Ground-state bootstrap of a soft mode with three components

On the whole of ℝ³, with ħ = 1, H = ½(p_x² + p_y² + p_z²) + V and
  V = 0.5(x² + y² + z²) + 0.5(x² + y² + z²)² + x.
Bound the ground energy E₀ on both sides.

Bounds, including derived ones, are rounded outwards (lower ones down, upper ones up). Widths, growth factors and percentages come from the printed numbers, and keep two significant digits.

Expanded, V = 0.5x⁴ + x²y² + x²z² + 0.5y⁴ + y²z² + 0.5z⁴ + 0.5x² + 0.5y² + 0.5z² + x. The ground state is invariant under z → −z, y → −y and (y, z) → (z, y). The partial derivatives of V are
  V_x = 2x³ + 2xy² + 2xz² + x + 1
  V_y = 2x²y + 2y³ + 2yz² + y
  V_z = 2x²z + 2y²z + 2z³ + z
Stationarity, ⟨[H, O]⟩ = 0, gives
  O = xp_x: ⟨p_x²⟩ = 2⟨x⁴⟩ + 2⟨x²y²⟩ + 2⟨x²z²⟩ + ⟨x²⟩ + ⟨x⟩
  O = yp_y: ⟨p_y²⟩ = 2⟨x²y²⟩ + 2⟨y⁴⟩ + 2⟨y²z²⟩ + ⟨y²⟩
  O = p_x: 2⟨x³⟩ + 2⟨xy²⟩ + 2⟨xz²⟩ + ⟨x⟩ + 1 = 0
So E₀ = ⟨ε⟩, with ε = 1.5x⁴ + 3x²y² + 3x²z² + 1.5y⁴ + 3y²z² + 1.5z⁴ + x² + y² + z² + 1.5x.

Every state has ⟨O†O⟩ ≥ 0, and the ground state also has ⟨O†[H, O]⟩ ≥ 0, as O cannot lower its energy. For O = ∂_x + W, with a polynomial W, these are ⟨P⟩ ≥ 0 and ⟨N⟩ ≥ 0, where
  P = xV_x + W² − W_x, N = ½V_xx − 2WV_x + 0.5|∇W|², and likewise in the other variables.

From below:
  O = ∂_x + 0.7 + 1.6x − 0.3x² − 0.3y² − 0.3z²: P₁ = 2.09x⁴ + 2.18x²y² + 2.18x²z² + 0.09y⁴ + 0.18y²z² + 0.09z⁴ − 0.96x³ − 0.96xy² − 0.96xz² + 3.14x² − 0.42y² − 0.42z² + 3.84x − 1.11
  O = ∂_y + 1.7y: P₂ = 2x²y² + 2y⁴ + 2y²z² + 3.89y² − 1.7
  O = ∂_z + 1.7z: P₃ = 2x²z² + 2y²z² + 2z⁴ + 3.89z² − 1.7
  ε − 0.5P₁ − 0.5P₂ − 0.5P₃ = 0.455x⁴ + 0.91x²y² + 0.91x²z² + 0.455y⁴ + 0.91y²z² + 0.455z⁴ + 0.48x³ + 0.48xy² + 0.48xz² − 0.57x² − 0.735y² − 0.735z² − 0.42x + 2.255
This equals 1.94 + vᵀGv, where the positive pivots of G's Gaussian elimination show that it is a sum of squares:
  v = (x² + y² + z², x, 1), G = [0.455, 0.24, −0.3675; 0.24, 0.165, −0.21; −0.3675, −0.21, 0.315], pivots ≈ 0.46, 0.038, 0.011
Hence E₀ ≥ 1.94.

From above:
  O = ∂_x + 2.2x: N₄ = −8.8x⁴ − 8.8x²y² − 8.8x²z² − 1.4x² + y² + z² − 4.4x + 2.92
  O = ∂_y + 2.1y: N₅ = −8.4x²y² − 8.4y⁴ − 8.4y²z² + x² − 1.2y² + z² + 2.705
  O = ∂_z + 2.1z: N₆ = −8.4x²z² − 8.4y²z² − 8.4z⁴ + x² + y² − 1.2z² + 2.705
  −ε − 0.24N₄ − 0.25N₅ − 0.25N₆ + 0.15V_x = 0.612x⁴ + 1.212x²y² + 1.212x²z² + 0.6y⁴ + 1.2y²z² + 0.6z⁴ + 0.3x³ + 0.3xy² + 0.3xz² − 1.164x² − 1.19y² − 1.19z² − 0.294x − 1.9033
This equals −2.51 + 0.01x²y² + 0.01x²z² + vᵀGv:
  v = (y² + z², x², x, 1), G = [0.6, 0.601, 0.15, −0.595; 0.601, 0.612, 0.15, −0.602; 0.15, 0.15, 0.04, −0.147; −0.595, −0.602, −0.147, 0.6067], pivots ≈ 0.60, 0.010, 0.0025, 0.012
Hence E₀ ≤ 2.51.

Give weight 1 to x, y and z and weight 2 to each momentum. Both conditions, for all O up to a total weight, and stationarity, for products of two such O, form a semidefinite program in the moments. Its least and greatest ⟨H⟩ bound E₀, and its duals are checked exactly. The width between the bounds is relative to the zero-point energy, E₀ − min V ≈ 2.54.

constraints | free moments | lower | upper | width | seconds
⟨V⟩ with position moments only | 9 | −0.3554 | none | — | 0.02
weight 2, without ⟨O†[H, O]⟩ ≥ 0 | 8 | 1.97 | none | — | 0.02
weight 2 (13 operators) | 10 | 1.97 | 2.49 | 0.20 | 0.04
weight 3 (32 operators) | 26 | 2.1817 | 2.200 | 0.0072 | 0.08
weight 4 (71 operators) | 49 | 2.18329646 | 2.183314 | 6.9×10⁻⁶ | 0.4
weight 5 (140 operators) | 94 | 2.18329677 | 2.18329678 | 3.9×10⁻⁹ | 3

Trial states give E₀ ≤ 2.1907 (Hartree product) and E₀ ≤ 2.18329678 (24 oscillator states a variable). The bootstrap's upper bound passes the first at weight 4.

With constraints left out at weight 4, each bound's distance from the opposite end of the best interval, [2.18329677, 2.18329678], grows by the factor in brackets:

restriction | lower | upper
momenta appear in no product | 2.1761 (×22000) | 2.48 (×17000)
no O above weight 2 mixes variables | 2.169 (×45000) | 2.226 (×2500)
⟨O†[H, O]⟩ ≥ 0 only to weight 3, stationarity kept | 2.18234 (×3000) | 2.200 (×970)
no O of weight 4 acts on x | 2.18272 (×1800) | 2.1918 (×490)
no O of weight 4 acts on y or z | 2.18272 (×1800) | 2.196 (×740)

The same constraints bound other means. The further columns are uncertified.

mean of | certified at weight 4 | a loose optimum at weight 2, without ⟨O†[H, O]⟩ ≥ 0 | Hartree product state
x | [−0.27859, −0.27855] | −0.25 | −0.28
x² | [0.33413, 0.33416] | 0.35 | 0.33
y² | [0.26352, 0.26354] | 0.30 | 0.26
x²y² | [0.08259, 0.08261] | 0.056 | 0.087
y²z² | [0.06606, 0.06608] | 0.055 | 0.068
x⁴ | [0.30098, 0.30103] | 0.28 | 0.29
p_x² | [0.98796, 0.98801] | 0.88 | 0.99

The covariance of x² and y² is in [−0.005475, −0.005439], so they are anticorrelated. O = y + 0.04xy − 0.04x²y − 0.04y³ − 0.04yz² has zero mean, ⟨O[H, O]⟩ ≤ 0.438 and ⟨O²⟩ ≥ 0.2317, so E₁ − E₀ ≤ 1.891 (diagonalization gives 1.890). A Gaussian with variances 0.25, 0.26 and 0.26, centred at (−0.27, 0, 0), gives E₀ ≤ 2.2024, above the best upper bound by 0.75% of the zero-point energy.